The scattering length of the finite-range potential (1 − 2r)²/r in the s wave, bounded by its Born series

In the continuum in three dimensions, H = −∇² + g v(r) (ħ = 1, mass ½), with v(r) = (1 − 2r)²/r for r < 1 and v = 0 beyond. At zero energy and ℓ = 0 the radial function R approaches 1 − a/r. How tightly do N Born terms confine a at g = 8 and g = −4.6, and what changes with ℓ = 1?

Bounds are rounded outwards (lower ones down, upper ones up), as is the limit on the eigenvalues x, but coefficients in formulas go to the nearest. Percentages, except shares of μ, come from the printed numbers.

Expand R = Σ(−g)ⁿfₙ from the free solution f₀ = 1. Later orders are bounded and solve −fₙ₊₁″ − 2fₙ₊₁′/r = v fₙ with fₙ₊₁′(1) = −fₙ₊₁(1). Then a = m₀g − m₁g² + m₂g³ − …, with mₙ = fₙ₊₁(1).

v f₀ = 1/r − 4 + 4r
f₁ = 1/3 − r/2 + 2r²/3 − r³/3
m₀ = 1/6 ≈ 0.1666667
v f₁ = 1/(3r) − 11/6 + 4r − 5r² + 4r³ − 4r⁴/3
f₂ = 7/90 − r/6 + 11r²/36 − r³/3 + r⁴/4 − 2r⁵/15 + 2r⁶/63
m₁ = 2/63 ≈ 0.03174603
v f₂ = 7/(90r) − 43/90 + 77r/60 − 20r²/9 + 101r³/36 − 37r⁴/15 + 493r⁵/315 − 208r⁶/315 + 8r⁷/63
f₃ = 1291/79380 − 7r/180 + 43r²/540 − 77r³/720 + r⁴/9 − 101r⁵/1080 + 37r⁶/630 − 493r⁷/17640 + 26r⁸/2835 − 4r⁹/2835
m₂ = 281/45360 ≈ 0.006194885
v f₃ = 1291/(79380r) − 8251/79380 + 23833r/79380 − 251r²/432 + 463r³/540 − 1043r⁴/1080 + 829r⁵/945 − 33707r⁶/52920 + 2825r⁷/7938 − 661r⁸/4410 + 8r⁹/189 − 16r¹⁰/2835
f₄ = 1030069/314344800 − 1291r/158760 + 8251r²/476280 − 23833r³/952560 + 251r⁴/8640 − 463r⁵/16200 + 149r⁶/6480 − 829r⁷/52920 + 33707r⁸/3810240 − 565r⁹/142884 + 661r¹⁰/485100 − 2r¹¹/6237 + 4r¹²/110565
m₃ = 11857/9729720 ≈ 0.001218637
m₄ ≈ 0.0002403992, m₅ ≈ 0.00004746966, m₆ ≈ 9.376643×10⁻⁶

These are moments of a positive measure μ on the eigenvalues x of the Birman–Schwinger kernel K = √v (−∇²)⁻¹ √v, and a = ∫ g dμ/(1 + gx). Here Tr K = 1/3 ≈ 0.33333 and Tr K² = 2/45 ≈ 0.044444, which exceeds each x², so 0 < x < 1/4.7. For g > −4.7, Jensen's inequality for dμ shows that (g/6)/(1 + 4g/21) is below a for repulsion and above it for attraction. For x dμ it gives a ≤ g/6 − (2g²/63)/(1 + 281g/1440). For (1 − 4.7x)dμ, whose mean is (m₁ − 4.7m₂)/(m₀ − 4.7m₁) = 1193/7920, it gives a ≥ (9680g/161903)/(1 + 1193g/7920) + (103823g/971418)/(1 + 10g/47). With m₀m₂ − m₁² = 47/1905120, m₀m₃ − m₁m₂ = 2633/408648240 and m₁m₃ − m₂² ≈ 3.1029×10⁻⁷, the two-point Gauss rule sharpens the first formula to (g/6 + 1663g²/141141)/(1 + 5266g/20163 + 91297g²/7258680). Decimals are shown rounded, while these formulas, the Born sums and the bounds use unrounded ones. The tables use such rules for N moments, fixing nodes at the ends of the range as needed (Radau, Lobatto), and gaps are relative to a as found by direct integration.

At g = 8 the series diverges, its radius being below m₀/m₁ ≈ 5.250:
N | Born sum | lower | upper | gap
1 | 1.333 | 0.493 | 1.334 | 157%
2 | −0.6984 | 0.5283 | 0.582 | 10%
3 | 2.473 | 0.5333 | 0.5401 | 1.3%
4 | −2.518 | 0.536012 | 0.5377 | 0.31%
5 | 5.359 | 0.536047 | 0.5361034 | 0.011%
6 | −7.085 | 0.53609647 | 0.5361006 | 0.00077%
Direct integration (uncertified) gives 0.53609674, so the upper bound has 95% of the slack at N = 4. The hard sphere's a ≤ 1 beats the upper bound up to N = 1.

At g = −4.6 the sector has no bound state, since 4.6 < 4.7:
N | Born sum | lower | upper | gap
1 | −0.7667 | −36.1 | −0.76 | 441%
2 | −1.438 | −32.4 | −6.19 | 327%
3 | −2.041 | −24.1 | −7.32 | 209%
4 | −2.587 | −18.4 | −7.989 | 130%
5 | −3.082 | −8.93 | −8.0111 | 11%
6 | −3.532 | −8.062 | −8.012323 | 0.62%
7 | −3.941 | −8.0139 | −8.0123569 | 0.019%
Direct integration (uncertified) gives −8.0123587, so the four-term sum misses by 68% and the Gauss rule by 0.29%.

With ℓ = 1, R approaches r − a/r², R/r = Σ(−g)ⁿfₙ, f₀ = 1 and −fₙ₊₁″ − 4fₙ₊₁′/r = v fₙ with fₙ₊₁′(1) = −3fₙ₊₁(1):
v f₀ = 1/r − 4 + 4r
f₁ = 1/9 − r/4 + 2r²/5 − 2r³/9
m₀ = 7/180 ≈ 0.03888889
v f₁ = 1/(9r) − 25/36 + 83r/45 − 127r²/45 + 112r³/45 − 8r⁴/9
f₂ = 41/5400 − r/36 + 5r²/72 − 83r³/810 + 127r⁴/1260 − 14r⁵/225 + 4r⁶/243
m₁ = 31/17010 ≈ 0.001822457
v f₂ = 41/(5400r) − 157/2700 + 1139r/5400 − 199r²/405 + 8941r³/11340 − 12407r⁴/14175 + 28429r⁵/42525 − 1912r⁶/6075 + 16r⁷/243
f₃ = 27353/64297800 − 41r/21600 + 157r²/27000 − 1139r³/97200 + 199r⁴/11340 − 8941r⁵/453600 + 12407r⁶/765450 − 28429r⁷/2976750 + 239r⁸/66825 − 4r⁹/6561
m₂ = 3643/42099750 ≈ 0.00008653258
m₃ ≈ 4.116432×10⁻⁶
Now Tr K = 1/9 ≈ 0.11111 and Tr K² = 23/8100 ≈ 0.0028395, so 0 < x < 1/18.7. For g > −18.7, 0.0233935g/(1 + 7819g/184050) + 0.0154954g/(1 + 10g/187) ≤ a ≤ 7g/180 − (31g²/17010)/(1 + 3643g/76725). At g = 8 that is 0.226497 ≤ a ≤ 0.226583, around the integrated 0.22656689, a gap of 0.038% instead of 1.3%. The Gauss rule (7g/180 + 0.000291789g²)/(1 + 0.0543663g + 0.000322656g²) gives a ≥ 0.22656635. Numerically, the largest x is 1/21.01 instead of 1/5.062, and its share of μ 98% instead of 95%.